Band minimum with anisotropic spin–orbit coupling, in a hexagonal lattice with plane group p3

A spin-½ particle in the infinite plane has H = p² + 0.8 p₁σy − 0.4 p₂σx + V, where p₁ and p₂ are the components of −i∇ along ∇x and across it (on the side of ∇y), and

V = −0.5 C₁ + 0.1 C₂
C₁ = sin x − sin y − sin(x − y)
C₂ = cos(3x − y) + cos(2x − 3y) + cos(x + 2y)

The coordinates are the phases bᵢ·r of the cell's reciprocal basis, so ∇² = ∂x² + ∂x∂y + ∂y², with energies in units of ħ²b₁²/2m. Reciprocal vectors G = (h, j) have integer entries, and |G|² = h² + hj + j². Bound its least energy E₁ over all Bloch vectors. Γ is the point k = 0.

Bounds are rounded outwards (lower ones down, upper ones up), and squared distances are rounded up. Percentages come from the printed numbers.

Term by term V ≥ −(0.5×3 + 0.1×3) = −1.8, and subdividing the cell proves V ≥ v = −1.45. First bound E₀, the least energy of p² + V, whose eigenfunction is positive and so fully symmetric.

function | t = p² | mean square
f₁ = 1 | 0 | 1
f₂ = cos x + cos y + cos(x − y) | 1 | 3/2
f₃ = sin x − sin y − sin(x − y) | 1 | 3/2
f₄ = cos(2x − y) + cos(x − 2y) + cos(x + y) | 3 | 3/2
f₅ = sin(2x − y) − sin(x − 2y) − sin(x + y) | 3 | 3/2
f₆ = cos 2x + cos 2y + cos(2x − 2y) | 4 | 3/2
f₇ = sin 2x − sin 2y − sin(2x − 2y) | 4 | 3/2
f₈ = cos(3x − y) + cos(2x − 3y) + cos(x + 2y) | 7 | 3/2
f₉ = sin(3x − 2y) − sin(2x + y) − sin(x − 3y) | 7 | 3/2
f₁₀ = sin 3x − sin 3y − sin(3x − 3y) | 9 | 3/2
f₁₁ = sin(4x − 2y) − sin(2x − 4y) − sin(2x + 2y) | 12 | 3/2
f₁₂ = sin(4x − y) − sin(3x − 4y) − sin(x + 3y) | 13 | 3/2

C₁f₁ = f₃
C₂f₁ = f₈
Vf₁ = −0.5 f₃ + 0.1 f₈
C₁f₃ = (3/2) f₁ − f₂ + f₄ − (1/2) f₆
C₂f₃ = −(1/2) f₅ + (1/2) f₇ + (1/2) f₉ − (1/2) f₁₀ − (1/2) f₁₁ + (1/2) f₁₂
Vf₃ = −0.75 f₁ + 0.5 f₂ − 0.5 f₄ − 0.05 f₅ + 0.25 f₆ + 0.05 f₇ + 0.05 f₉ − 0.05 f₁₀ − 0.05 f₁₁ + 0.05 f₁₂

Orthogonal to f₁ and f₃, p² + V ≥ t + v ≥ 1 − 1.45 = −0.45. So E = −0.696 is a lower bound if the Schur complement of p² + V − E on f₁ and f₃ is nonnegative. Each other function lowers that by at most the product of its couplings over t + v − E, which leaves [[a, b], [b, c]], with
a = 0.696 − 0.015/6.246 ≥ 0.6935
c = 2.544 − 0.375/0.246 − 0.37875/2.246 − 0.0975/3.246 − 0.00375/6.246 − 0.00375/8.246 − 0.00375/11.246 − 0.00375/12.246 ≥ 0.8192
b = −0.75
As a > 0 and ac ≥ b², E₀ ≥ −0.696. From above, f₁ + u f₃ has energy (−1.5 u + 1.5 u²)/(1 + 1.5 u²), and u = 0.39 gives E₀ ≤ −0.290. More functions give −0.3554 ≤ E₀ ≤ −0.3553.

Without V the least energy is min [p² − 0.8 |p|] = −0.16, so E₁ ≥ −1.610. Multiplying the minimizing spinor plane wave by that eigenfunction gives E₁ ≤ E₀ − 0.16 ≤ −0.515. Completing squares, H = (p₁ + 0.4σy)² + (p₂ − 0.2σx)² − 0.2 + V. A gauge field, even a matrix one, can't bring the kinetic energy below that of the spinor's modulus, so this diamagnetic inequality gives E₁ ≥ E₀ − 0.2 ≥ −0.556. Or give a share s of p² to the spin terms and the rest to V, and add the two parts' least energies. These rows include the best of s = 0.1, 0.2, …, 0.9:

s | spin part ≥ | lattice part ≥ | E₁ ≥
0.3 | −0.534 | −0.470 | −1.004
0.5 | −0.320 | −0.583 | −0.903
0.7 | −0.229 | −0.744 | −0.973

The equal energies at ±k (time reversal) leave 1/2 of the zone, a quadrilateral with corners (2/3, −1/3), (1/3, 1/3), (1/3, −2/3) and (−1/3, 2/3). Keep 146 spinor waves, and use H ≥ p² − 0.8 |p| − 1.45 on the rest, with |p| ≥ |G| − max |k|, in a Schur complement at energy 0.4, to get a lower matrix. Cut the domain into cells, and let μ be the lower matrix's least eigenvalue at k, which is at most the lowest band there. For any point c, μ − |k − c|² is concave in k, so its least value at the corners bounds the whole cell. With rounded entries, eight triangles give E₁ ≥ −0.595:

corners | μ there | c | squared distance to c | least difference
(1/6, 1/6), (0, 0), (−1/3, 2/3) | −0.523, −0.491, −0.521 | (−0.13, 0.36) | 0.069, 0.100, 0.074 | −0.595
(1/6, 1/6), (0, 1/2), (−1/3, 2/3) | −0.523, −0.499, −0.521 | (−0.08, 0.41) | 0.061, 0.022, 0.066 | −0.587
(1/6, 1/6), (1/3, 1/3), (0, 1/2) | −0.523, −0.521, −0.499 | (0.21, 0.29) | 0.023, 0.023, 0.045 | −0.546
(1/2, −1/2), (1/3, −2/3), (0, 0) | −0.499, −0.521, −0.491 | (0.18, −0.36) | 0.078, 0.071, 0.098 | −0.592
(1/2, 0), (1/3, 1/3), (1/6, 1/6) | −0.530, −0.521, −0.523 | (0.35, 0.15) | 0.023, 0.031, 0.031 | −0.554
(2/3, −1/3), (0, 0), (1/6, 1/6) | −0.521, −0.491, −0.523 | (0.36, −0.13) | 0.074, 0.100, 0.069 | −0.595
(2/3, −1/3), (1/2, −1/2), (0, 0) | −0.521, −0.499, −0.491 | (0.36, −0.18) | 0.071, 0.078, 0.098 | −0.592
(2/3, −1/3), (1/2, 0), (1/6, 1/6) | −0.521, −0.530, −0.523 | (0.41, −0.08) | 0.066, 0.022, 0.061 | −0.587

Ritz's value at about (0.402, 0), found by the bisection below, gives E₁ ≤ −0.533807. The slack is the distance to the best upper bound, as a share of E₀ − E₁ ≈ 0.179. Now bisect the worst cell repeatedly, each half keeping its parent's bound if that is better. Here the corner values and distances aren't rounded.

method | E₁ ≥ | slack | time
diamagnetic | −0.556 | 12% | –
sharing, s = 0.5 | −0.903 | 206% | –
two triangles | −0.854 | 179% | 50 ms
eight triangles | −0.592 | 33% | 0.4 s
30 triangles | −0.5433 | 5.3% | 1.2 s
120 triangles | −0.53413 | 0.18% | 4.4 s
500 triangles | −0.533809 | 0.0011% | 16 s

So −0.533809 ≤ E₁ ≤ −0.533807. At Γ the band is at least −0.491, so the minimum isn't there. The spin terms gain between 1.11 and 1.12 times what they do without V. At other couplings:

spin–orbit terms times | E₀ − E₁ | without V | a near-best k
0.5 | [0.045, 0.046] | 0.040 | (0.20, 0)
1 | [0.178, 0.179] | 0.160 | (0.40, 0)
1.5 | [0.391, 0.392] | 0.360 | (0.44, −0.06)